Quantum free energy of a two-particle Fermi–Pasta–Ulam chain at T = 1/2

With ħ and Boltzmann's constant 1, H = (p_x² + p_y²)/2 + V on the whole plane, and V = (1/2)x² − (1/2)xy + (1/2)y² + (1/2)x⁴ + (1/2)y⁴ + (1/2)(x − y)⁴. Bound F = −T ln Z, where Z = tr e^(−H/T).

Bounds are rounded outwards (lower ones down, upper ones up), and the gaps between them come from the printed numbers, unless stated otherwise.

Expanded, V = x⁴ − 2x³y + 3x²y² − 2xy³ + y⁴ + (1/2)x² − (1/2)xy + (1/2)y².

Take a Gaussian state centred at 0 with covariances [3/11, 1/11; 1/11, 3/11] in position and [8/7, −2/7; −2/7, 8/7] in momentum. By Wick, ⟨x⁴⟩ = 27/121, ⟨x³y⟩ = 9/121, ⟨x²y²⟩ = 1/11, ⟨xy³⟩ = 9/121, ⟨y⁴⟩ = 27/121, ⟨x²⟩ = 3/11, ⟨xy⟩ = 1/11 and ⟨y²⟩ = 3/11, so ⟨H⟩ = 8/7 + 27/121 − 18/121 + 3/11 − 18/121 + 27/121 + 3/22 − 1/22 + 3/22 = 3035/1694. The covariances' product has eigenvalues (n + ½)² = 20/77, 24/77, and those Bose occupations give the entropy S = Σ[(n + 1)ln(n + 1) − n ln n] ≈ 0.2801. Any state has ⟨H⟩ − TS ≥ F (Gibbs–Bogoliubov), so F ≤ 1.6516.

Oscillator states |n,m⟩ of frequencies 7/3 and 7/3 have ⟨H⟩ = (27/98)n² + (27/49)nm + (27/98)m² + (284/147)n + (284/147)m + 1055/588, whose lowest values are 1.794, 4.002, 4.002, 6.760, 6.760, 6.760. By Peierls's inequality their Boltzmann factors sum to at most Z, so all those with n, m ≤ 17 together give F ≤ 1.7822.

From below, V = (19/14)x² − (19/14)xy + (19/14)y² − 27/98 + P with P = (1/2)(x² − 3/7)² + (1/2)(y² − 3/7)² + (1/2)(x² − 2xy + y² − 3/7)² ≥ 0. Dropping P lowers every level, and leaves a harmonic well with floor −27/98, Hessian [19/7, −19/14; −19/14, 19/7] and ω² = 19/14, 57/14. The floor plus Σ T ln(2 sinh(ω/2T)), about −0.27551 + 0.53130 + 0.99997, gives F ≥ 1.2557.

Golden–Thompson, tr e^(A+B) ≤ tr e^A e^B, puts F above its classical value: Z ≤ (T/2π) ∫e^(−V/T). The first factor is 0.07958, and interval arithmetic puts the integral at most 1.5897, so F ≥ 1.0337.

Jensen's inequality for paths about their centroid (Feynman–Hibbs) smears V with variance 1/(12T) = 1/6 into x⁴ − 2x³y + 3x²y² − 2xy³ + y⁴ + 2x² − (5/2)xy + 2y² + 5/12. The same formula then bounds Z from below, with an integral of at least 0.35679, so F ≤ 1.7809.

Another split, picked for its gap in a larger basis, is V = (9/2)x² − (9/2)xy + (9/2)y² − 6 + P with P = (1/2)(x² − 2)² + (1/2)(y² − 2)² + (1/2)(x² − 2xy + y² − 2)². Now keep P, and let Π project on the harmonic well's states of few quanta. The levels of ΠHΠ bound F from above. Replacing P by the smaller PΠ(ΠPΠ)⁻¹ΠP (Bazley–Fox) bounds it from below, and changes only finitely many harmonic levels, so the rest sum exactly. Gaps are relative to the estimated mean energy above V's minimum, Δ ≈ 1.76.
quanta | states | F ≥ | F ≤ | gap/Δ | time
1 | 3 | 0.808 | 1.796 | 56% | <0.01 s
2 | 6 | 1.577 | 1.644 | 3.8% | <0.01 s
4 | 15 | 1.6306 | 1.6321 | 0.085% | <0.01 s
6 | 28 | 1.63103 | 1.63117 | 0.0080% | <0.01 s
8 | 45 | 1.631066 | 1.631077 | 0.00063% | 0.01 s
12 | 91 | 1.6310684 | 1.6310686 | 1.1×10⁻⁵% | 0.03 s
With 15 states the first levels lie in [1.6631, 1.6641], [3.074, 3.080], [4.30, 4.33], [4.73, 4.75], [5.96, 6.00], [6.27, 6.76]. With the first split, 45 states would leave an unrounded gap of 0.030% of Δ. That split's harmonic bound beats the first row's lower bound.

These are the bounds on F over a range of temperatures, with each simple method's parameters chosen anew.
T | harmonic: F ≥ | classical: F ≥ | 91 states | Gaussian: F ≤ | Peierls: F ≤ | Hibbs: F ≤
1 | 0.822 | 0.930 | [1.335, 1.336] | 1.371 | 1.584 | 1.367
1/2 | 1.255 | 1.033 | [1.631, 1.632] | 1.652 | 1.783 | 1.781
1/4 | 1.321 | 0.808 | [1.662, 1.663] | 1.681 | 1.792 | 2.459
1/8 | 1.324 | 0.554 | [1.663, 1.664] | 1.681 | 1.792 | 5.474